Heat-bath dynamics of sequences of 5 letters with forbidden neighbours

Each site of an infinite chain holds one of a, b, c, d, e. There may be no string bd, be, cc, ce, db, dd, eb, ec or ee. All allowed configurations have equal weight. At rate 1 each site is redrawn given all the others. Bound the generator's gap Δ in equilibrium.

All bounds are rounded outwards (lower ones down, upper ones up). The percentage width comes from the printed bounds, as does the percentage after “at least”, which is rounded down.

Minus the generator is H = Σhᵢ, with projectors hᵢ = 1 − (conditional average over site i). In each context, with a dot for that site, the odds of a:b:c:d:e are
1:1:1:1:1 in a·a
1:1:1:0:0 in a·b b·a b·b
1:1:0:1:0 in a·c c·a c·c
1:0:1:0:1 in a·d d·a d·d
1:0:0:1:0 in a·e c·e e·a e·c e·e
1:1:0:0:0 in b·c c·b
1:0:1:0:0 in b·d d·b
Elsewhere its value is forced.
The moves connect all fillings of 2 or more sites, so only constants are invariant.

Path coupling gives Δ ≥ κ if a one-site difference between two copies always heals faster, by κ, than it spreads. The same update rule extends to forbidden configurations, so the copies may pass through those. The difference heals at rate 1, and spreads at the total variation by which it shifts a neighbour's law. When the site beyond is a, b, c, d, e, that is:
difference | either side | worst total
a/b | 2/5, 0, 1/3, 1/3, 1/2 | 1
a/c | 2/5, 1/3, 0, 2/3, 0 | 4/3
a/d | 2/5, 1/3, 2/3, 0, 1/2 | 4/3
a/e | 3/5, 2/3, 1/3, 2/3, 0 | 4/3
b/c | 1/3, 1/3, 1/3, 1/2, 1/2 | 1
b/d | 1/3, 1/3, 1/2, 1/3, 0 | 1
b/e | 2/3, 2/3, 1/2, 1/2, 1/2 | 4/3
c/d | 2/3, 1/2, 2/3, 2/3, 1/2 | 4/3
c/e | 1/3, 1/2, 1/3, 0, 0 | 1
d/e | 2/3, 1/2, 1/2, 2/3, 1/2 | 4/3
So κ = 1 − 4/3 = −1/3, which fails.

H² is H plus anticommutators, and only nearby ones can be negative. They obey {hᵢ,hⱼ} ≥ −c(hᵢ + hⱼ), with c the largest canonical correlation below 1 between the two sites, given the rest. The leading cases, one for each nonzero value:
context | joint weights | c²
a··a | [[1,1,1,1,1], [1,1,1,0,0], [1,1,0,1,0], [1,0,1,0,1], [1,0,0,1,0]] | 72900x⁴ − 38556x³ + 5508x² − 205x + 1 = 0, x = 0.320
a··b | [[1,1,1,0,0], [1,1,1,0,0], [1,1,0,0,0], [1,0,1,0,0], [1,0,0,0,0]] | (90x − 13)(6x − 1) = 0, x = 1/6
a··d | [[1,0,1,0,1], [1,0,1,0,0], [1,0,0,0,0], [1,0,1,0,1], [1,0,0,0,0]] | 45x² − 16x + 1 = 0, x = (8 + √19)/45
a··e | [[1,0,0,1,0], [1,0,0,0,0], [1,0,0,1,0], [1,0,0,0,0], [1,0,0,1,0]] | 1/5
b··b | [[1,1,1,0,0], [1,1,1,0,0], [1,1,0,0,0], [0,0,0,0,0], [0,0,0,0,0]] | 1/9
b··d | [[1,0,1,0,1], [1,0,1,0,0], [1,0,0,0,0], [0,0,0,0,0], [0,0,0,0,0]] | (9x − 1)(4x − 1) = 0, x = 1/4
c··e | [[1,0,0,1,0], [1,0,0,0,0], [0,0,0,0,0], [1,0,0,0,0], [0,0,0,0,0]] | 1/3
d··d | [[1,0,1,0,1], [0,0,0,0,0], [1,0,0,0,0], [0,0,0,0,0], [1,0,0,0,0]] | 4/9
So c ≤ 2/3: H² ≥ (1 − 2c)H has coefficient −1/3 and fails.

The transfer matrix on a, b, c, d, e is [[1,1,1,1,1], [1,1,1,0,0], [1,1,0,1,0], [1,0,1,0,1], [1,0,0,1,0]]. From x⁵ − 2x⁴ − 6x³ + 2x² + 5x + 1 = 0 its top eigenvalue is 3.444, with eigenvector (1, 0.6829, 0.6690, 0.6213, 0.4708). Unrounded, these give P(aa) = 0.115, P(ab) = 0.0786, P(ac) = 0.0770, P(ad) = 0.0715, P(ae) = 0.0542, P(ba) = 0.0786, P(bb) = 0.0537, P(bc) = 0.0526, P(ca) = 0.0770, P(cb) = 0.0526, P(cd) = 0.0479, P(da) = 0.0715, P(dc) = 0.0479, P(de) = 0.0337, P(ea) = 0.0542, P(ed) = 0.0337, which add up to 1 before rounding.

Upper bounds. A test function Σₓe^(ikx)uₓ gives Δ ≤ f/S, its Dirichlet form over its variance, per site. Below, [w] is 1 where the string w occurs and 0 elsewhere. For u = [d] − [e] at k = π, f sums probability × rate × |change|² over one direction of each move that contributes: a(d→a)a 0.0334 × 1/5 × 1; a(d→a)c 0.0224 × 1/3 × 1; a(d→a)e 0.0157 × 1/2 × 1; a(d→b)a 0.0334 × 1/5 × 1; a(d→b)c 0.0224 × 1/3 × 1; a(d→c)a 0.0334 × 1/5 × 1; a(e→a)a 0.0334 × 1/5 × 1; a(e→a)d 0.0208 × 1/3 × 1; a(e→b)a 0.0334 × 1/5 × 1; a(e→c)a 0.0334 × 1/5 × 1; a(e→c)d 0.0208 × 1/3 × 1; a(e→d)a 0.0334 × 1/5 × 4; c(d→a)a 0.0224 × 1/3 × 1; c(d→a)c 0.0150 × 1/3 × 1; c(d→a)e 0.0105 × 1/2 × 1; c(d→b)a 0.0224 × 1/3 × 1; c(d→b)c 0.0150 × 1/3 × 1; d(e→a) 0.0337 × 1/3 × 1; d(e→c) 0.0337 × 1/3 × 1; e(d→a) 0.0337 × 1/2 × 1. S is the Fourier sum of the covariances at all distances, and both come from unrounded values. The best few distinct bounds from each length of string, with k the best multiple of π/2 or π/3 for each u:
u | mean | covariance at distance 0, 1, … | k | S | f | Δ ≤
[c] | 0.178 | 0.146, −0.0315, 0.0134 | π | 0.2558 | 0.1181 | 0.462
[d] | 0.153 | 0.130, −0.0234, 0.0153 | π | 0.2256 | 0.09652 | 0.428
[c] − [d] | 0.0244 | 0.330, −0.0963, 0.0552 | π | 0.71024 | 0.22797 | 0.321
[d] − [e] | 0.0652 | 0.237, −0.0716, 0.0297 | π | 0.487 | 0.173 | 0.356
[ae] | 0.0542 | 0.0513, −0.00294, 0.00163 | π | 0.06138 | 0.05744 | 0.936
[de] | 0.0337 | 0.0325, −0.00113, 0.00171 | π | 0.03982 | 0.03929 | 0.987
Optimizing u on 2, 3, 4 sites (11, 40, 136 parameters, 0.1 s) gives Δ ≤ 0.237, 0.226, 0.226 at k = π.

Lower bounds. Let εₘ be the least nonzero level of m consecutive terms with the worst fixed boundary. Terms more than 1 apart commute, so their products are ≥ 0, and ‖h‖ ≤ 1. Squaring the block and adding its translates, as Knabe did, then gives Δ ≥ (mεₘ − 1)/(m − 1). Gosset and Mozgunov's weights j(m + 1 − j) on the terms give (25/21)(ε₄ − 1/5) at m = 4. A semidefinite program also finds a γ for which H² − γH splits into positive m-term pieces and positive distant products, so Δ ≥ γ.
m | largest matrix | εₘ ≥ | that boundary | Knabe | Gosset–Mozgunov | unknowns in the program | γ | seconds
2 | 16 | 1/3 | d…d | none | none | 46 | fails (≈ −0.048) | 0.09
3 | 56 | 0.3482 | a…a | 0.0223 | 0.0669 | 746 | 0.201 | 0.8
4 | 192 | 0.3057 | a…a | 0.0742 | 0.125 | – | not run | 0.2

So 0.201 ≤ Δ ≤ 0.226, a width of 11% of the upper bound. The level ε₄ exceeds Δ by at least 35%.